An exciton in a square quantum well

An electron and a hole with m_h/m_e = 3 lie between hard walls at z = 0 and 1. With p their relative momentum in the plane and r their distance, H = ½p² − 0.375∂²/∂z_e² − 0.125∂²/∂z_h² − 1/r, in effective atomic units. In the continuum, enclose E, the third level with L_z = 0 that is even about the midplane, measured from ½π².

Bounds are rounded outwards (lower ones down, upper ones up), with the costs Δ rounded down, and θ and the lowest K up. Percentages come from the printed bounds, and the one after “at most” is rounded up.

With ρ the distance in the plane, 1/r ≤ 1/ρ gives the two-dimensional level n = 5/2, E ≥ −2/25.

Subband n is sin(nπz). The next six pairs of electron and hole subbands of even parity, (1, 3), (2, 2), (1, 5), (2, 4), (3, 1) and (3, 3), cost 2, 3, 6, 6, 6 and 8 times ½π² more than the lowest, or at least Δ = 9.86, 14.8, 29.6, 29.6, 29.6 and 39.4. Hydrogen's ground state gives ⟨1/r⟩ ≤ √(2⟨K⟩) for the whole kinetic energy K. The ratio of that bound to K's excess over the threshold falls as K grows. So in the higher subbands it is greatest at their lowest K, about 14.9, where it's √29.8/9.86 ≤ θ = 0.56. So 0.44Δ is left after the attraction. Let V(ρ) be the elements of 1/r from the lowest subband, with V₁ the diagonal one. Keeping that subband alone, the planar well of depth V₁ bounds E from above. Completing a square with each higher subband's remaining cost gives the deeper well W = V₁ + ΣV²/(0.44Δ), which bounds it from below. The table shows three of the V. Its W sums five, unrounded, and charges the rest of the variance to the sixth Δ.
ρ | 1/ρ | V₁ | V to (1, 3) | V to (2, 2) | V to (1, 5) | variance of 1/r | W | 1/ρ + 0.0001
0.04 | 25.0 | 8.02 | −1.7 | 3.2 | −0.034 | 41 | 11.9 | 25.0
0.08 | 12.5 | 6.02 | −1.0 | 2.0 | −0.033 | 11 | 7.25 | 12.5
0.2 | 5.00 | 3.63 | −0.40 | 0.73 | −0.025 | 1.1 | 3.77 | 5.00
0.4 | 2.50 | 2.19 | −0.13 | 0.23 | −0.013 | 0.092 | 2.20 | 2.50
0.7 | 1.43 | 1.35 | −0.038 | 0.067 | −0.0053 | 0.0075 | 1.35 | 1.43
1 | 1.00 | 0.971 | −0.015 | 0.027 | −0.0024 | 0.0012 | 0.971 | 1.00
3 | 0.333 | 0.332 | −6.9e-4 | 0.0012 | −1.2e-4 | 2.4e-6 | 0.332 | 0.333
6 | 0.167 | 0.167 | −8.7e-5 | 1.5e-4 | −1.6e-5 | 3.8e-8 | 0.167 | 0.167
10 | 0.100 | 0.100 | −1.9e-5 | 3.2e-5 | −3.5e-6 | 1.8e-9 | 0.100 | 0.100
30 | 0.0333 | 0.0333 | −7.0e-7 | 1.2e-6 | −1.3e-7 | 2.5e-12 | 0.0333 | 0.0334
The last column is proved to exceed W, so E ≥ −0.0001 − 1²/(2·2.5²) ≥ −0.0801, which gains nothing. The mean squared separation along z is 1·(1/6 − 1/π²) ≈ 0.0653, so far out V₁ ≈ 1/ρ − 0.0327/ρ³.

Fine staircases put V₁'s level between −0.06974 and −0.06963, so E ≤ −0.06963. All the V² add up to the variance of 1/r in the lowest subband, so W's sum can stop after a few terms, with the remainder charged to the next Δ:
terms | next Δ | lower | gap/binding | seconds
0 | 9.86 | −0.07383 | 6.0% | 0.6
1 | 14.8 | −0.07243 | 4.0% | 0.7
2 | 29.6 | −0.07149 | 2.7% | 0.7
3 | 29.6 | −0.07149 | 2.7% | 0.7
5 | 39.4 | −0.07131 | 2.4% | 0.7
So one subband misses at most 2.5% of the binding energy, which is taken at the upper bound. The staircases' own error is 6.5% of the last gap.

The one-subband state has ⟨ρ⟩ ≈ 10.9 and ⟨V₁⟩ ≈ 0.133, and ⟨V²⟩/Δ is 0.0011/9.86 ≈ 1.1e-4 for (1, 3), 0.0039/14.8 ≈ 2.6e-4 for (2, 2), 2.2e-6/29.6 ≈ 7.4e-8 for (1, 5), 4.2e-4/29.6 ≈ 1.4e-5 for (2, 4) and 0.0011/29.6 ≈ 3.7e-5 for (3, 1) (uncertified).

Scaling the width, with each E measured from its own subband:
width | θ | lower | upper | gap/binding
0.3 | 0.17 | −0.075367 | −0.075215 | 0.20%
0.6 | 0.34 | −0.072873 | −0.072377 | 0.69%
0.8 | 0.45 | −0.071830 | −0.070902 | 1.3%
1 | 0.56 | −0.07131 | −0.06963 | 2.4%
1.2 | 0.67 | −0.07160 | −0.06850 | 4.5%